Delsarte–Yudin bounds for 111 particles on the sphere S⁴ with the Gaussian core exp(−6r²)

N = 111 classical particles lie on the unit sphere in ℝ⁵, and r is the chord between two. The energy E sums exp(−6r²) over all 6105 pairs, and E₀ is its minimum.

Bounds are rounded outwards (lower ones down, upper ones up). Gaps come from the printed bounds.

With t = x·y = 1 − r²/2, a pair has f(t) = exp(12t − 12). The zonal polynomials of S⁴ are P₁ = t, P₂ = (5t² − 1)/4, P₃ = (7t³ − 3t)/4, P₄ = (21t⁴ − 14t² + 1)/8, P₅ = (33t⁵ − 30t³ + 5t)/8, P₆ = (429t⁶ − 495t⁴ + 135t² − 5)/64, … By the addition theorem, each structure factor S_k = 1 + (2/111) Σ_pairs P_k(t) is a sum of squares. For h = Σ c_k P_k,
E = 6160.5 c₀ − 55.5 h(1) + Σ_pairs (f − h) + 55.5 Σ_(k≥1) c_k S_k,
so E₀ ≥ 6160.5 c₀ − 55.5 h(1) if h ≤ f and c₁, c₂, … ≥ 0.

Where should h touch f? The uniform moments are ⟨t^j⟩ = 0, 1/5, 0, 3/35, 0, 1/21, 0, 1/33, 0, … If S₁ to S_m vanished, a particle's 110 partners would have Σ t^j = 111⟨t^j⟩ − 1 = −1, 106/5, −1, 298/35, −1, 30/7, −1, 26/11, −1, … up to j = m. Rule m, the Gauss or Radau quadrature for these sums, puts w partners at each root t of a polynomial. As f's derivatives are nonnegative, its Hermite interpolant there is an h ≤ f. Each has c_k ≥ 0, and proves E₀ ≥ 55.5 Σ w f. The last column is the rule's own 1 + Σ w P_(m+1)(t), which no real configuration can make negative. All entries are calculated from the unrounded t and w.
m | polynomial | t (w) | f(t) | lower bound | S_(m+1)
1 | 110t + 1 | −0.009 (110) | 5.509×10⁻⁶ | 0.03 | −26
2 | (t + 1)(545t − 101) | −1 (18.04), 0.185 (91.96) | 3.775×10⁻¹¹, 5.679×10⁻⁵ | 0.2 | −29
3 | 525t² + 20t − 101 | −0.458 (53.75), 0.420 (56.25) | 2.519×10⁻⁸, 0.0009488 | 2.9 | −12
4 | (t + 1)(707t² − 162t − 101) | −1 (5.26), −0.280 (62.17), 0.510 (42.57) | 3.775×10⁻¹¹, 2.125×10⁻⁷, 0.002779 | 6.5 | −12
5 | 637t³ + 70t² − 253t − 10 | −0.669 (24.05), −0.039 (56.99), 0.598 (28.96) | 2.011×10⁻⁹, 3.836×10⁻⁶, 0.008042 | 12.93 | −5.4
6 | (t + 1)(1701t³ − 287t² − 567t + 41) | −1 (1.96), −0.536 (32.93), 0.071 (51.49), 0.634 (23.62) | 3.775×10⁻¹¹, 9.837×10⁻⁹, 1.438×10⁻⁵, 0.01242 | 16.32 | −4.6
7 | 1281t⁴ + 420t³ − 714t² − 140t + 41 | −0.793 (10.37), −0.363 (36.46), 0.169 (43.21), 0.659 (19.95) | 4.537×10⁻¹⁰, 7.918×10⁻⁸, 4.672×10⁻⁵, 0.01661 | 18.50 | −0.55
8 | (t + 1)(1353t⁴ + 348t³ − 738t² − 116t + 41) | −1 (0.36), −0.758 (11.82), −0.338 (36.06), 0.179 (42.1), 0.660 (19.67) | 3.775×10⁻¹¹, 6.888×10⁻¹⁰, 1.059×10⁻⁷, 5.259×10⁻⁵, 0.01696 | 18.64 | 4.3
At m = 9, 198t⁵ + 1155t⁴ + 240t³ − 630t² − 110t + 35 has a root outside (−1, 1). Rule 8 has S₁₀ = 4.6, S₁₁ = −3.1, S₁₂ = −0.30, S₁₃ = 1.7, S₁₄ = 1.2.

For an explicit h of degree 5, round the nodes to −0.7, −0.7, 0, 0, 0.6, 0.6 (doubled where h is tangent). Calculated unrounded and shown to 6 decimals (or to one digit where that would give 0), f's divided differences are
order 0: 1×10⁻⁹, 1×10⁻⁹, 0.000006, 0.000006, 0.00823, 0.00823
order 1: 2×10⁻⁸, 0.000009, 0.000074, 0.013706, 0.098757
order 2: 0.000013, 0.000093, 0.02272, 0.141752
order 3: 0.000115, 0.017406, 0.198385
order 4: 0.013301, 0.139215
order 5: 0.096857
h = 1×10⁻⁹ + (2×10⁻⁸)(t + 0.7) + 0.000013(t + 0.7)² + 0.000115(t + 0.7)²t + 0.013301(t + 0.7)²t² + 0.096857(t + 0.7)²t²(t − 0.6)
= 0.000006 + 0.000074t − 0.021785t² − 0.015164t³ + 0.090786t⁴ + 0.096857t⁵
= 0.003431 + 0.016636 P₁ + 0.030991 P₂ + 0.04165 P₃ + 0.034585 P₄ + 0.02348 P₅.
Here f − h = (t + 0.7)²t²(t − 0.6)² f⁽⁶⁾(ξ)/720 ≥ 0, h(1) = 0.15077 and E₀ ≥ 12.7.

Rule 8 violates S₁₁ ≥ 0. Linear programs go further, with h ≤ f proved in interval arithmetic.
degree | k > 8 held at S_k ≈ 0 | nearest shells t (w) with w ≥ 0.01, uncertified | lower bound | next S_k ≤ −0.002 (k ≤ 26) | seconds
11 | 11 | −0.259 (29.58), 0.197 (39.45), 0.663 (19.26) | 18.80 | S₁₂ = −1.7 | 0.04
12 | 11, 12 | −0.161 (22.06), 0.211 (36.61), 0.664 (19.06) | 18.87 | S₁₃ = −1.2 | 0.05
13 | 11, 12, 13 | −0.03 (19.74), 0.24 (30.5), 0.666 (18.66) | 19.003 | S₂₁ = −0.16 | 0.06
21 | 11, 12, 13, 21 | −0.034 (19.57), 0.239 (30.73), 0.666 (18.66) | 19.004 | – | 0.08

The best of 1000 numerical descents has, numerically, 111 inequivalent sites, with t from −0.941 to 0.748. Its verified energy gives 19.004 ≤ E₀ ≤ 19.925. Relative to the upper bound, the gap is 100% at degree 1, 99% at 2, 85% at 3, 67% at 4, 35% at 5, 18% at 6, 7.2% at 7, 6.4% at 8, 5.6% at 11, 5.3% at 12, 4.6% at 13 and 4.6% at 21.

Of the remaining gap of 0.921, Σ (f − h) supplies 61.8% (all shares are uncertified, and from unrounded values). Here the trial's pairs are assigned to the relaxed optimum's nearest shell in t:
r | partners, relaxed | partners, trial | share of gap
0.817 | 18.7 | 19.6 | 49.8%
1.233 | 30.7 | 29.39 | 7.0%
1.438 | 19.6 | 18.23 | 0.3%
1.593 | 1.69 | 10.77 | under 0.1%
1.662 | 25.7 | 16.97 | 0.1%
1.811 | 8.05 | 9.33 | 0.4%
1.920 | 5.64 | 5.69 | 4.2%
The S_k supply 38.2%, with 3.2% from those that the next table leaves out. Forbidding P_k at degree 21 adds the last column to the relative gap. A 0 means zero within the solvers' tolerance.
k | c_k | relaxed S_k | trial S_k | share of gap | loss
1 | 0.0258 | 0 | 2.6×10⁻⁶ | under 0.1% | 95%
2 | 0.0524 | 0 | 0.00040 | 0.1% | 94%
6 | 0.0355 | 0 | 0.021 | 4.4% | 27%
7 | 0.0151 | 0 | 0.050 | 4.6% | 10%
8 | 0 | 0.58 | 1.3 | 0% | 0
9 | 0 | 4.1 | 3.2 | 0% | 0
10 | 0 | 2.2 | 1.4 | 0% | 0
11 | 0.00466 | 0 | 0.45 | 12.6% | 1.6%
12 | 0.00263 | 0 | 0.42 | 6.7% | 0.99%
13 | 0.00238 | 0 | 0.46 | 6.6% | 0.65%